A moment bootstrap for the Hubbard model on the zigzag ladder at n = 1

Spin-½ electrons move on an infinite one-dimensional lattice. The bonds are of two types:
  α (first neighbours): j–(j+1), with t = 1
  β (second neighbours): j–(j+2), with t = −1
Each site has four bonds.

  H = −Σ_bonds t T_ij + Σ_sites U d_i,

with T_ij = Σ_σ (c†_iσ c_jσ + h.c.), n_i = n_i↑ + n_i↓ and d_i = n_i↑ n_i↓. Here U = 8. There is n = 1 electron per site, and e is the ground-state energy per site. Which families of operators raise the lower bound on e most?

Bounds on e are rounded outwards (lower ones down, upper ones up). Gaps and percentages come from the rounded bounds.

For any operators O_a, the matrix ⟨O_a† O_b⟩ is positive semidefinite. The expectation values (moments) of a ground state averaged over the symmetries of H obey this. So the least energy of all symmetric moments that do, and that have the given density, is a lower bound, which a sum of squares certifies. The equation of motion
  [c_2↑, H] = [c_0↑ + c_4↑] − [c_1↑ + c_3↑] + 8 n_2↓ c_2↑
suggests which O to try.

Positive density matrices on single bonds, kept throughout, give e ≥ −2.4722. At that optimum the amplitudes g = ⟨c†_i↑ c_j↑⟩ around a site have Σg² = 4 × 0.4472² ≈ 0.800, above Pauli's limit ⟨n↑⟩(1 − ⟨n↑⟩) = 0.500 × 0.500 ≈ 0.250. Operators are taken from windows: those of radius 0 to 2, counted in bonds, around the sites 0 2 hold 2, 7 and 11 sites. Taking as O every c_i and c†_i in the largest window gives −1.4443. That optimum has Σg² = 4 × 0.202² ≈ 0.163. The site is empty, spin up, spin down or doubly occupied with probabilities 0.0213, 0.4787, 0.4787 and 0.0213, for which Cauchy–Schwarz allows 0.4787(√0.0213 + √0.0213)² ≈ 0.041, so no state has these moments. Adding b_iσ = (2n_i,−σ − 1)c_iσ gives −0.7253. With windows of radius 0, 1 and 2 this bound is −2.4722, −0.7448 and −0.7253.

Upper bounds come from trial states. Uncorrelated sites, filled at random so as to minimize just the on-site terms, have energy 0. A Hartree–Fock state in a quadrupled cell (local spins up to 0.46, hardly any net spin) gives e ≤ −0.3611. Matrix-product states of bond dimension 16, 40 and 100 give e ≤ −0.4191, −0.4394 and −0.4404. A gap is the distance from a lower bound to −0.4404, relative to the energy 0.4404 gained over the uncorrelated sites.

Each round now tries every remaining family and keeps the best. One-site operators fill the window of radius 2, and the others that of radius 1, which has 11 bonds. Here a pair i, j is a bond; l is two bonds from i; ñ_i = n_i − 1; S is the spin. Adjoints and all spin components are included. The 4-site ρ is the density matrix of the sites 0 1 2 3. A ground state also has ⟨[H, O]⟩ = 0, which is tried for number-conserving O of low degree whose equation needs no new moments. Each entry is the rise of the rounded lower bound, in percent of the distance 0.2849 from −0.7253 to the upper bound, and 0 stands for anything under 0.05.
family | new moments at first | round 1 | round 2 | round 3 | round 4 | round 5 | round 6
{n_i, n_i², S_i, c†_i c_j} | 120 | 7.2 | 0.1 | 0 | 0 | 0 | 0
{c_i c_i, c_i c_j} | 50 | 0.6 | 0 | 0 | 0 | 0 | 0
ñ_i c_j | 95 | 13.5 | 1.9 | 0.4 | 0.2 | 0.6 | kept
S_i c_j | 127 | 57.2 | kept | kept | kept | kept | kept
c†_i c_j c_j | 99 | 5.2 | 1.3 | 0.8 | 0.5 | 0.5 | 0.5
S_i S_j | 33 | 0.5 | 0 | 0 | 0 | 0 | 0
ñ_i ñ_j | 15 | 0 | 0 | 0 | 0 | 0 | 0
{c†_i b_j, b†_i b_j} | 318 | 5.9 | 0 | 0 | 0 | 0 | 0
S_i b_j | 127 | 36.8 | 11.5 | kept | kept | kept | kept
c†_i c_l | 36 | 0 | 0 | 0 | 0 | 0 | 0
S_i c_l | 96 | 8.8 | 8.5 | 7.0 | kept | kept | kept
S_i S_l | 25 | 0 | 0 | 0 | 0 | 0 | 0
4-site ρ | 451 | 25.6 | 4.1 | 4.3 | 1.3 | kept | kept
⟨[H, O]⟩ = 0 | 0 | no equations | no equations | no equations | no equations | 0 | 0
Most of what S_i b_j offered in round 1 is also supplied by S_i c_j. Most of what 4-site ρ offered in round 1 is also supplied by S_i c_j.

In the ladder each row adds to those above it. The last columns are some uncertified means at one optimum. Sums and limits use their unrounded values.
added | moments | largest matrix | seconds for this solve alone | lower bound | gap | d_i | T_ij on α | T_ij on β | S_i·S_j on α | S_i·S_j on β | Σg² | its Cauchy–Schwarz limit
bonds only | 18 | 4 | <0.1 | −2.4722 | 461% | 0.138 | 1.789 | −1.789 | −0.543 | −0.543 | 0.800 | 0.200
c_i | 26 | 11 | <0.1 | −1.4443 | 228% | 0.021 | 0.807 | −0.807 | −0.718 | −0.718 | 0.163 | 0.041
b_i | 42 | 22 | <0.1 | −0.7253 | 65% | 0.055 | 0.552 | −0.611 | −0.604 | −0.487 | 0.085 | 0.097
S_i c_j | 169 | 44 | 0.1 | −0.5623 | 28% | 0.061 | 0.399 | −0.648 | −0.104 | −0.325 | 0.072 | 0.107
S_i b_j | 388 | 66 | 0.5 | −0.5294 | 20% | 0.063 | 0.382 | −0.649 | −0.104 | −0.327 | 0.071 | 0.110
S_i c_l | 566 | 80 | 0.8 | −0.5094 | 16% | 0.061 | 0.353 | −0.646 | −0.079 | −0.331 | 0.068 | 0.107
4-site ρ | 943 | 80 | 2 | −0.5057 | 15% | 0.061 | 0.343 | −0.649 | −0.075 | −0.332 | 0.067 | 0.107
ñ_i c_j | 1133 | 102 | 2 | −0.5041 | 14% | 0.060 | 0.339 | −0.649 | −0.074 | −0.332 | 0.067 | 0.106
c†_i c_j c_j | 1365 | 124 | 5 | −0.5026 | 14% | 0.060 | 0.333 | −0.648 | −0.074 | −0.335 | 0.066 | 0.105
A spin with four neighbours has Σ_j S_i·S_j ≥ −1.5. In the row 'b_i', a site holds a spin with probability 0.891, which allows −1.337, yet the sum is −2.182. The later rows respect this to 0.01.

From the bound −0.5026 after round 6, leaving out b_i costs 0.0885; c_i costs 0.0864; S_i c_j costs 0.0367; S_i b_j costs 0.0230; S_i c_l costs 0.0098; 4-site ρ costs 0.0043; ñ_i c_j costs 0.0017; c†_i c_j c_j costs 0.0015.

The gap 0.0622 of the best bound splits among the terms of H by the difference of their uncertified means:
term | coefficient per site | mean in the bound | in the best trial state | part of the gap
d_i | 8 | 0.0598 | 0.0456 | −0.114
T_ij on α bonds | −1 | 0.3331 | 0.2833 | 0.050
T_ij on β bonds | 1 | −0.6480 | −0.5220 | 0.126

Result: −0.5026 ≤ e ≤ −0.4404, a gap of 14%. The best mean-field energy found, −0.3611, is too high by 0.0793 to 0.1415.